When does a Dirac level dive? Critical couplings of the softened and screened field 1/((r + 0.3)(1 + r))

In the continuum in three dimensions (ħ = c = 1, unit mass), the radial Dirac equations are G′ + κG/r = (1 + E − V)F and F′ − κF/r = (1 − E + V)G. Here V = −ζf, with f = 1/((r + 0.3)(1 + r)). For κ = −1, 1 and −2, bound the ζ at which the lowest level reaches the lower continuum, E = −1. Errors are relative to that ζ.

Bounds are rounded outwards (lower ones down, upper ones up). Errors come from the printed numbers.

At E = −1, eliminating F leaves the form ∫[(G′ + κG/r)²/(ζf) + (2 − ζf)G²] dr, which is positive until the level dives. Completing the square with any y(r) gives ζ ≥ inf L, where L = (2 + y′ − 2κy/r)/((1 + y²)f). Setting the form to zero for a trial G, with averages in G², gives ζ ≤ (1 + √(1 + PK))/P, with P = ⟨f⟩ and K = ⟨(G′/G + κ/r)²/f⟩. From a simple start, and with coefficients from convex optimization, each step adds the term that does best and can be rounded and proved in interval arithmetic, with near ties going to the shorter formula. A few of the others, picked by rank, are compared with it, using unrounded and uncertified optima. The tables give L at a few radii, the lower bound's error, and the time to round and prove it. Errors are measured from the middle of a validated node count's interval.

Take κ = −1.
1. With y = 0.8, L = (2 + 1.6/r)/(1.64f) ≥ 3.48, tightest at r ≈ 0.30.
2. Adding ln(1 + 2r) removes 96% of the error. That gain would be 98% as large with e^(−r) and 40% with r/(0.0025 + r²). With y = 0.09 + 1.367 ln(1 + 2r), y′ + 2y/r = 0.18/r + 2.734(ln(1 + 2r)/r + 1/(1 + 2r)) and L ≥ 4.343, tightest at r ≈ 0.14 and 0.53.
3. Adding r/(1 + r²) removes 60% of the error. That gain would be 51% as large with e^(−20r) and 17% with 1/(0.1 + r). With y = 0.079 + 1.79 ln(1 + 2r) − 0.66r/(1 + r²), y′ + 2y/r = 0.158/r + 3.58(ln(1 + 2r)/r + 1/(1 + 2r)) − 0.66(3 + r²)/(1 + r²)² and L ≥ 4.366, tightest at r ≈ 0.17 and 0.44.
4. Adding r/√(0.01 + r²) removes 76% of the error. That gain would be 88% as large with e^(−20r) and 43% with 1/(0.5 + r). With y = 0.017 + 1.81 ln(1 + 2r) − 0.704r/(1 + r²) + 0.062r/√(0.01 + r²), y′ + 2y/r = 0.034/r + 3.62(ln(1 + 2r)/r + 1/(1 + 2r)) − 0.704(3 + r²)/(1 + r²)² + 0.62(3 + 200r²)/(1 + 100r²)^(3/2) and L ≥ 4.3776, tightest at r ≈ 0.091, 0.38 and 1.1.
A node count gives 4.38120 < ζ < 4.38121.
step | L(0.05) | L(0.16) | L(0.32) | L(0.61) | L(1) | error | time
1 | 7.62 | 3.90 | 3.49 | 4.13 | 5.71 | 21% | 8 ms
2 | 4.660 | 4.346 | 4.360 | 4.348 | 4.484 | 0.87% | 30 ms
3 | 4.657 | 4.366 | 4.368 | 4.369 | 4.368 | 0.35% | 0.1 s
4 | 4.3825 | 4.3793 | 4.3783 | 4.3825 | 4.3781 | 0.082% | 0.2 s
G = r e^(−3.8r) has P ≈ 1.21375 and K = ⟨3.8²/f⟩ = 14.742, so ζ ≤ 4.406 (0.57%).

Take κ = 1.
1. With y = −0.8, L = (2 + 1.6/r)/(1.64f) ≥ 3.48, tightest at r ≈ 0.30.
2. Adding 1/√r removes 92% of the error. That gain would be 95% as large with 1/(0.1 + r). With y = 1.1 − 0.979/√r, y′ − 2y/r = −2.2/r + 2.4475/r^(3/2) and L ≥ 5.01, tightest at r ≈ 0.14 and 0.50.
3. Adding r e^(−2r) removes 78% of the error. That gain would be 89% as large with r/(0.25 + r²). With y = 1.65 − 1.112/√r − 1.675r e^(−2r), y′ − 2y/r = −3.3/r + 2.78/r^(3/2) + 1.675(1 + 2r)e^(−2r) and L ≥ 5.114, tightest at r ≈ 0.14 and 0.39.
A node count gives 5.14304 < ζ < 5.14305.
step | L(0.05) | L(0.14) | L(0.29) | L(0.56) | L(1) | error | time
1 | 7.62 | 4.11 | 3.49 | 3.97 | 5.71 | 32% | 8 ms
2 | 5.53 | 5.02 | 5.07 | 5.03 | 5.76 | 2.6% | 70 ms
3 | 5.455 | 5.115 | 5.121 | 5.128 | 5.120 | 0.56% | 90 ms
G = r² e^(−5r) has P ≈ 0.949669 and K = ⟨(3/r − 5)²/f⟩ = 31/2 = 15.5, so ζ ≤ 5.228 (1.7%). G = r³ e^(−9.8√r) has P ≈ 0.921139 and K = ⟨(4/r − 4.9/√r)²/f⟩ ≈ 14.1450, so ζ ≤ 5.1519 (0.17%).

Take κ = −2.
1. With y = 0.8, L = (2 + 3.2/r)/(1.64f) ≥ 5.95, tightest at r ≈ 0.36.
2. Adding r/(2 + r) removes 97% of the error. That gain would be 99.9% as large with ln(1 + r). With y = 0.15 + 4.33r/(2 + r), y′ + 4y/r = 0.6/r + 8.66(5 + 2r)/(2 + r)² and L ≥ 6.787, tightest at r ≈ 0.22 and 0.67.
3. Adding r e^(−5r) removes 70% of the error. That gain would be 77% as large with r/(0.04 + r²). With y = 0.04 + 4.67r/(2 + r) + 0.9r e^(−5r), y′ + 4y/r = 0.16/r + 9.34(5 + 2r)/(2 + r)² + 4.5(1 − r)e^(−5r) and L ≥ 6.8075, tightest at r ≈ 0.16 and 0.51.
A node count gives 6.81636 < ζ < 6.81637.
step | L(0.1) | L(0.22) | L(0.38) | L(0.64) | L(1) | error | time
1 | 9.12 | 6.40 | 5.96 | 6.58 | 8.24 | 13% | 10 ms
2 | 7.111 | 6.787 | 6.805 | 6.788 | 6.859 | 0.43% | 50 ms
3 | 6.8249 | 6.8095 | 6.8086 | 6.8099 | 6.8662 | 0.13% | 0.1 s
G = r² e^(−5.8r) has P ≈ 1.07023 and K = ⟨5.8²/f⟩ = 36.442, so ζ ≤ 6.845 (0.42%). G = r^(7/2) e^(−12√r) has P ≈ 1.01786 and K = ⟨(1.5/r − 6/√r)²/f⟩ = 307103/9100 ≈ 33.7476, so ζ ≤ 6.8238 (0.11%).

The local and trial bounds alone prove that κ = −1 dives before κ = 1, and prove that κ = 1 dives before κ = −2.